Sharing the field among bonds: the XYZ model in a field on a graph of six sites and seven bonds

Each site has a spin ½ with Pauli matrices X, Y, Z, and a string is a product of these. Enclose the lowest eigenvalue E₀ of
  (a) H = −9X₁X₂ − 4Y₁Y₂ − 9X₁X₃ − 4Y₁Y₃ − 18X₂X₄ − 8Y₂Y₄ − 9X₃X₄ − 4Y₃Y₄ − 9X₃X₅ − 4Y₃Y₅ − 16X₄X₅ − 6Y₄Y₅ + 2Z₄Z₅ − 18X₅X₆ − 8Y₅Y₆ − 12Z₁ − 18Z₂ − 18Z₃ − 30Z₄ − 30Z₅ − 12Z₆
  (b) H = −2X₁X₂ − Y₁Y₂ − 4X₁X₃ + 2Z₁Z₃ − 4X₂X₄ + 2Z₂Z₄ − 4X₃X₄ − 5X₃X₅ − 5X₄X₅ − 2X₅X₆ − Y₅Y₆ + 2Z₅Z₆ − 8Z₁ − 8Z₂ − 3Z₃ − 3Z₄ − 8Z₅ − 8Z₆
  (c) H = −4X₁X₂ − Y₁Y₂ + Z₁Z₂ − 2X₁X₃ − Y₁Y₃ − 2X₂X₄ − Y₂Y₄ − 3X₃X₄ + Y₃Y₄ + Z₃Z₄ − 3X₃X₅ − Y₃Y₅ + 2Z₃Z₅ − 3X₄X₅ − Y₄Y₅ + 2Z₄Z₅ − 2X₅X₆ − Y₅Y₆ + Z₅Z₆ − 8Z₁ − 8Z₂ − 8Z₃ − 8Z₄ − 8Z₅ − 4Z₆

Bounds are rounded outwards (lower ones down, upper ones up). Percentages come from the rounded numbers as printed.

(a) Giving each term its own lowest eigenvalue, E₀ ≥ −248. On one bond, ZZ = q = ±1 is conserved, so YY = −qXX and the second Z is q times the first. That leaves two anticommuting strings, so xXX + yYY + zZZ with fields −b and −b′ has the lowest level qz − √((x − qy)² + (b + qb′)²), listed below for q = 1 and then −1. Each site's field may be divided among its bonds so as to raise the total. Split H into the left sides of
  −9X₁X₂ − 4Y₁Y₂ − 6Z₁ − 6Z₂ ≥ min(−√(5² + 12²), −√(13² + 0²)) = −13
  −9X₁X₃ − 4Y₁Y₃ − 6Z₁ − 6Z₃ ≥ −13
  −18X₂X₄ − 8Y₂Y₄ − 12Z₂ − 12Z₄ ≥ min(−√(10² + 24²), −√(26² + 0²)) = −26
  −9X₃X₄ − 4Y₃Y₄ − 6Z₃ − 6Z₄ ≥ −13
  −9X₃X₅ − 4Y₃Y₅ − 6Z₃ − 6Z₅ ≥ −13
  −16X₄X₅ − 6Y₄Y₅ + 2Z₄Z₅ − 12Z₄ − 12Z₅ ≥ min(2 − √(10² + 24²), −2 − √(22² + 0²)) = −24
  −18X₅X₆ − 8Y₅Y₆ − 12Z₅ − 12Z₆ ≥ −26
So E₀ ≥ −128.

Both values of q tie on every bond, as these fields are tuned to make a product state exact. With ⟨Z⟩ = 2/3 and ⟨X⟩ = √5/3 on every site, ⟨H⟩ = −88·(5/9) + 2·(4/9) − 120·(2/3) = −128. The bounds meet, so E₀ = −128.

(b) Term by term, E₀ ≥ −72. Split H into the left sides of
  −2X₁X₂ − Y₁Y₂ − Z₁ − 2Z₂ ≥ min(−√(1² + 3²), −√(3² + 1²)) = −√10
  −4X₁X₃ + 2Z₁Z₃ − 7Z₁ − (5/2)Z₃ ≥ min(2 − √(4² + (19/2)²), −2 − √(4² + (9/2)²)) = 2 − 5√17/2
  −4X₂X₄ + 2Z₂Z₄ − 6Z₂ − (5/2)Z₄ ≥ min(2 − √(4² + (17/2)²), −2 − √(4² + (7/2)²)) = 2 − √353/2
  −4X₃X₄ − (1/2)Z₃ ≥ min(−√(4² + (1/2)²), −√(4² + (1/2)²)) = −√65/2
  −5X₃X₅ − 3Z₅ ≥ min(−√(5² + 3²), −√(5² + 3²)) = −√34
  −5X₄X₅ − (1/2)Z₄ − (5/2)Z₅ ≥ min(−√(5² + 3²), −√(5² + 2²)) = −√34
  −2X₅X₆ − Y₅Y₆ + 2Z₅Z₆ − (5/2)Z₅ − 8Z₆ ≥ min(2 − √(1² + (21/2)²), −2 − √(3² + (11/2)²)) = 2 − √445/2
So E₀ ≥ −43.1048.

For an upper bound, take these blocks side by side (unnormalized, with Z = 1 on ↑):
  3|↑↑⟩ + 3|↑↓⟩ + |↓↑⟩ + |↓↓⟩ on sites 1 and 3, with ⟨X₁⟩ = ⟨X₁X₃⟩ = 3/5, ⟨Y₁⟩ = ⟨Z₃⟩ = ⟨Z₁Z₃⟩ = 0, ⟨Z₁⟩ = 4/5, ⟨X₃⟩ = 1
  3|↑⟩ + |↓⟩ on site 2, with ⟨X₂⟩ = 3/5, ⟨Y₂⟩ = 0, ⟨Z₂⟩ = 4/5
  4|↑↑⟩ + 2|↑↓⟩ + 3|↓↑⟩ + 2|↓↓⟩ on sites 4 and 5, with ⟨X₄⟩ = 32/33, ⟨Z₄⟩ = 7/33, ⟨X₅⟩ = ⟨X₄X₅⟩ = 28/33, ⟨Y₅⟩ = 0, ⟨Z₅⟩ = 17/33
  6|↑⟩ + |↓⟩ on site 6, with ⟨X₆⟩ = 12/37, ⟨Y₆⟩ = 0, ⟨Z₆⟩ = 35/37
A term's mean is the product of its parts' means in the blocks. This gives ⟨H⟩ = −2·(3/5)·(3/5) − 4·(3/5) − 4·(3/5)·(32/33) + 2·(4/5)·(7/33) − 4·(32/33) − 5·(28/33) − 5·(28/33) − 2·(28/33)·(12/37) + 2·(17/33)·(35/37) − 8·(4/5) − 8·(4/5) − 3·(7/33) − 8·(17/33) − 8·(35/37) ≤ −42.1724.

Hence −43.1048 ≤ E₀ ≤ −42.1724, a gap of 2.2% of the trial energy's depth below the spectrum's mean (at 0). Numerically (uncertified) E₀ ≈ −42.4758, so the lower bound has 67% of the slack.

(c) Term by term, E₀ ≥ −77. Split H into the left sides of
  −4X₁X₂ − Y₁Y₂ + Z₁Z₂ − (11/2)Z₁ − 4Z₂ ≥ min(1 − √(3² + (19/2)²), −1 − √(5² + (3/2)²)) = 1 − √397/2
  −2X₁X₃ − Y₁Y₃ − (5/2)Z₁ − Z₃ ≥ min(−√(1² + (7/2)²), −√(3² + (3/2)²)) = −√53/2
  −2X₂X₄ − Y₂Y₄ − 4Z₂ − (1/2)Z₄ ≥ min(−√(1² + (9/2)²), −√(3² + (7/2)²)) = −√85/2
  −3X₃X₄ + Y₃Y₄ + Z₃Z₄ − (3/2)Z₃ − 3Z₄ ≥ min(1 − √(4² + (9/2)²), −1 − √(2² + (3/2)²)) = 1 − √145/2
  −3X₃X₅ − Y₃Y₅ + 2Z₃Z₅ − (11/2)Z₃ − 3Z₅ ≥ min(2 − √(2² + (17/2)²), −2 − √(4² + (5/2)²)) = 2 − √305/2
  −3X₄X₅ − Y₄Y₅ + 2Z₄Z₅ − (9/2)Z₄ − (7/2)Z₅ ≥ min(2 − √(2² + 8²), −2 − √(4² + 1²)) = 2 − 2√17
  −2X₅X₆ − Y₅Y₆ + Z₅Z₆ − (3/2)Z₅ − 4Z₆ ≥ min(1 − √(1² + (11/2)²), −1 − √(3² + (5/2)²)) = −1 − √61/2
So E₀ ≥ −40.1166.

For an upper bound, take these blocks side by side:
  7|↑↑⟩ + |↑↓⟩ + |↓↑⟩ + |↓↓⟩ on sites 1 and 2, with ⟨X₁⟩ = ⟨X₂⟩ = ⟨X₁X₂⟩ = 4/13, ⟨Y₁⟩ = ⟨Y₂⟩ = 0, ⟨Z₁⟩ = ⟨Z₂⟩ = ⟨Z₁Z₂⟩ = 12/13, ⟨Y₁Y₂⟩ = −3/13
  3|↑⟩ + |↓⟩ on site 3, with ⟨X₃⟩ = 3/5, ⟨Y₃⟩ = 0, ⟨Z₃⟩ = 4/5
  6|↑↑⟩ + 3|↑↓⟩ + 2|↓↑⟩ + |↓↓⟩ on sites 4 and 5, with ⟨X₄⟩ = ⟨Z₅⟩ = 3/5, ⟨Y₄⟩ = ⟨Y₅⟩ = ⟨Y₄Y₅⟩ = 0, ⟨Z₄⟩ = ⟨X₅⟩ = 4/5, ⟨X₄X₅⟩ = ⟨Z₄Z₅⟩ = 12/25
  4|↑⟩ + |↓⟩ on site 6, with ⟨X₆⟩ = 8/17, ⟨Y₆⟩ = 0, ⟨Z₆⟩ = 15/17
This gives ⟨H⟩ = −4·(4/13) + 3/13 + 12/13 − 2·(4/13)·(3/5) − 2·(4/13)·(3/5) − 3·(3/5)·(3/5) + (4/5)·(4/5) − 3·(3/5)·(4/5) + 2·(4/5)·(3/5) − 3·(12/25) + 2·(12/25) − 2·(4/5)·(8/17) + (3/5)·(15/17) − 8·(12/13) − 8·(12/13) − 8·(4/5) − 8·(4/5) − 8·(3/5) − 4·(15/17) ≤ −38.3375.

Hence −40.1166 ≤ E₀ ≤ −38.3375, a gap of 4.6% of the trial energy's depth below the spectrum's mean (at 0). Numerically E₀ ≈ −38.9436, so the lower bound has 66% of the slack.